Weighted clusters for the spin-1/2 XXZ model in a field on a bond-depleted pyrochlore lattice, J = (1, 1), Δ = 2, h = 3.5

Spins 1/2 sit on an infinite pyrochlore lattice with 1/6 of its bonds removed. Its 3D cell has four sites (A1, A2, B1, B2), and B1(0,1,0) is B1 shifted by (0,1,0) cells. Each cell's ten bonds form two symmetry classes:
class 1, J₁ = 1: A1–B1, A1–B1(0,1,0), A1–B2, A1–B2(1,0,0), A2–B1, A2–B1(0,1,1), A2–B2, A2–B2(1,0,1) (making a connected net)
class 2, J₂ = 1: A1–A2, A1–A2(0,0,−1) (making chains)
H = Σ J (SˣᵢSˣⱼ + SʸᵢSʸⱼ + Δ SᶻᵢSᶻⱼ) − h Σ Sᶻᵢ counts each bond once, with Δ = 2, h = 3.5 and ħ = 1. Bound the ground-state energy per site, e.

Bounds are rounded outwards (lower ones down, upper ones up), and a tiny safety margin can shift even round values. Unless stated otherwise, gaps and percentages come from the printed numbers.

Let t₁, t₂ be the means of ⟨SˣSˣ + SʸSʸ⟩ over each class, z₁, z₂ those of ⟨SᶻSᶻ⟩ over each class and m(A), m(B) those of ⟨Sᶻ⟩ over each letter's sites. Then e = 2t₁ + 0.5 t₂ + 4z₁ + z₂ − 1.75 m(A) − 1.75 m(B). Let each bond take the field (7/12)|J| from an A site and 0.875 |J| from a B site. One bond splits by its total Sᶻ, with levels −49/48, 1/48, −11/48, 59/48 in class 1; −1, 0, −1/12, 13/12 in class 2. Term by term, e ≥ −2 × 49/48 − (1/2) × 1 > −2.5417.

Any state bounds e from above. These repeat a unit along the given cell vectors, perhaps with commuting or disjoint gates on top, so that interval arithmetic can evaluate them on the infinite lattice.
optimized unit | repeated by | e ≤
four unentangled spins | (1,0,0) (0,1,0) (0,0,1) | −1.125 + 10⁻⁶
four spins with 10 commuting gates exp(−iθSᶻSᶻ), one a bond, in local axes | (1,0,0) (0,1,0) (0,0,1) | −1.2106
one 16-site cluster | (1,1,1) (1,−1,1) (1,−1,−1) | −1.1919
one 16-site cluster joined by four 4-site gates | (1,0,2) (1,0,0) (1,−2,0) | −1.2167

For Anderson's cluster bound, spread one cell's total couplings, 8 for t₁, 2 for t₂, 16 for z₁, 4 for z₂, −7 for m(A) and −7 for m(B), over the matching terms in a cluster, to make an operator W. Averaged over its symmetry copies, ⟨W⟩ = 4e in the ground state, so e ≥ λ/4 for its lowest eigenvalue λ. The weights can be tuned, and other terms added with weights that cancel over equivalent places, since neither changes that average. These are six of 50 clusters tried with tuned weights, each the best trade-off of bound and simplicity in its size range, except V, picked as a weaker contrast:
I, A1 with four of its six neighbours: A1, A2(0,0,−1), B1(0,1,0), B2(1,0,0), A2
II, A1 with its six neighbours: A1, A2, A2(0,0,−1), B1, B2, B1(0,1,0), B2(1,0,0)
III, A1 with its six neighbours and two further sites: A1, A2(0,0,−1), B1(0,1,0), B2(1,0,0), A2, B1, B2, A2(−1,0,−1), A1(−1,0,0)
IV, a triangle with its nine neighbours: A1, A2, B2, B1, B1(0,1,0), B1(0,1,1), A1(0,0,1), A2(0,0,−1), B2(1,0,0), B2(1,0,1), A1(−1,0,0), A2(−1,0,−1)
V, a class-2 bond with its eight neighbours and two further sites: A1, A2, B1, B2, A1(0,0,1), A2(0,0,−1), A1(0,0,−1), A2(0,0,1), B1(0,1,0), B2(1,0,0), B1(0,1,1), B2(1,0,1)
VI, a class-2 bond with its eight neighbours and four further sites: A1, A2, B1, B2, A1(0,0,1), A2(0,0,−1), B1(0,1,0), B2(1,0,0), B1(0,1,1), B2(1,0,1), A1(−1,0,0), A1(0,−1,0), A2(−1,0,−1), A2(0,−1,−1)

The table has certified lower bounds on e, with the number of free weights in brackets. The gap is from a row's best bound to the best trial state's energy, relative to that energy's magnitude, 1.2167.
cluster | sites | bonds by class | equal weights | tuned weights | added pair terms | added three-site terms | gap | seconds
I | 5 | 4+2 | −1.8029 | −1.3193 (6) | none free | −1.3193 (11) | 8.4% | 0.2
II | 7 | 8+2 | −1.5041 | −1.2755 (3) | none free | −1.2755 (7) | 4.8% | 0.8
III | 9 | 10+3 | −1.4657 | −1.2580 (29) | −1.2556 (47) | −1.2537 (188) | 3.0% | 15
IV | 12 | 14+4 | −1.4499 | −1.2469 (21) | −1.2461 (37) | −1.2416 (196) | 2.0% | 51
V | 12 | 12+5 | −1.7274 | −1.2561 (11) | −1.2522 (23) | −1.2440 (118) | 2.2% | 18
VI | 14 | 16+5 | −1.4516 | −1.2461 (13) | −1.2452 (17) | not run | 2.3% | 18
On IV, tuned weights close 87% of the gap from −1.4499, added pair terms 0.34% and added three-site terms 1.9%.

Number the sites of V from 1 to 12. Each row's terms share its weight evenly.
for | terms | equal weight | mean in a ground state of that W | tuned weight
t₁ | 1–3, 1–4, 2–3, 2–4 | 8/3 | −0.147 | 2.42
t₁ | 1–9, 1–10, 2–11, 2–12 | 8/3 | −0.150 | 3.56
t₁ | 5–11, 5–12, 6–9, 6–10 | 8/3 | −0.203 | 2.02
t₂ | 1–2 | 0.4 | 0.037 | 0.53
t₂ | 1–6, 2–5 | 0.8 | 0.052 | 1.35
t₂ | 5–8, 6–7 | 0.8 | −0.157 | 0.12
z₁ | 1–3, 1–4, 2–3, 2–4 | 16/3 | −0.202 | 9.87
z₁ | 1–9, 1–10, 2–11, 2–12 | 16/3 | −0.197 | 4.07
z₁ | 5–11, 5–12, 6–9, 6–10 | 16/3 | −0.206 | 2.06
z₂ | 1–2 | 0.8 | 0.160 | 2.96
z₂ | 1–6, 2–5 | 1.6 | 0.159 | 1.05
z₂ | 5–8, 6–7 | 1.6 | −0.201 | −0.01
m(A) | 1, 2 | −7/3 | −0.394 | −6.01
m(A) | 5, 6 | −7/3 | −0.373 | −0.99
m(A) | 7, 8 | −7/3 | 0.472 | 0
m(B) | 3, 4 | −7/3 | 0.449 | −3.09
m(B) | 9, 10, 11, 12 | −14/3 | 0.423 | −3.91
Equal weights let m(A) be −0.394 on site 1 but 0.472 on the equivalent site 7. Tuning gives these two terms the weights −3.0 and 0, and both means become 0.013 in a mixture of the tuned W's lowest states. For total Sᶻ = 1, 2, 3, 4, 5, W's lowest levels are −5.0134, −5.0236, −5.0243, −5.0162, −4.6545, and no other sector goes below the least of them. With these rounded weights, interval Cholesky factorization proves W ≥ −5.0244, so e ≥ −1.2561.

That optimum still tells apart operators that the lattice makes equivalent. Added terms equalize the sets (a), (b) and (c) in turn, each the best of up to four tried, using three of the twelve further free weights.
set | added terms | mean just before its turn | weight
(a) | Sᶻ₁Sᶻ₅, Sᶻ₂Sᶻ₆ | 0.142 | 0.11
(a) | Sᶻ₂Sᶻ₈, Sᶻ₁Sᶻ₇ | 0.132 | −0.11
(b) | SˣSˣ + SʸSʸ on 3–4 | 0.022 | −2.12
(b) | SˣSˣ + SʸSʸ on 9–10, 11–12 | 0.029 | 2.12
(c) | Sᶻ₃Sᶻ₄ | 0.231 | 0.53
(c) | Sᶻ₉Sᶻ₁₀, Sᶻ₁₁Sᶻ₁₂ | 0.225 | −0.53
The 17 earlier weights are now 0.16, 4.89, 2.95, 0.04, 1.94, 0.02, 13.45, 2.45, 0.1, 4.17, −0.3, 0.13, −6.74, −0.31, 0.05, −3.89, −3.11. With this rounding, W ≥ −5.0107, so e ≥ −1.2527, a gain of 0.0034. With unrounded weights, the three steps bring 11%, 80% and 9% of the gain. The table's −1.2522 comes from a separate certificate, with all 23 free weights tuned to seven decimals.

The best lower bound is the table's entry for IV with added three-site terms, whose certificate isn't printed. So −1.2416 ≤ e ≤ −1.2167, which is 0.0917 to 0.1166 below the unentangled state's −1.125. Diagonalizing 16 sites with periods (1,1,1) (1,−1,1) (1,−1,−1) gives an uncertified −1.2384.
uncertified mean | optimum of cluster IV | best trial state | difference × coefficient in e
t₁ | −0.0300 | −0.0368 | −0.0136
t₂ | −0.2439 | −0.1598 | 0.0421
z₁ | 0.0022 | 0.0043 | 0.0084
z₂ | −0.1971 | −0.2057 | −0.0086
m(A) | 0.0121 | 0.0172 | −0.0089
m(B) | 0.4859 | 0.4828 | 0.0054
The last column adds up to 0.0248, which differs from cluster IV's gap of 0.0249 owing to rounding.

Retuning cluster IV, without added terms, at other values of h gives these bounds, beside some of its uncertified means:
h | e ≥ | m(A) | m(B)
0.5 | −0.8888 | 0.11 | −0.08
1.5 | −0.9226 | 0.07 | 0.05
2.5 | −1.0375 | −0.06 | 0.40
4.5 | −1.4933 | 0.02 | 0.48
5.5 | −1.7523 | 0.08 | 0.48
7.5 | −2.5001 | 0.50 | 0.50
Used as a trial state at another h, the original ground state has energy e + (−0.5 m(A) − 0.5 m(B))(h − 3.5), which can't be below that row's bound. Since e ≤ −1.2167, h = 5.5 gives 0.5 m(A) + 0.5 m(B) ≤ (−1.7523 + 1.2167)/(−2) ≤ 0.268 and h = 2.5 gives 0.5 m(A) + 0.5 m(B) ≥ (−1.0375 + 1.2167)/1 ≥ 0.179.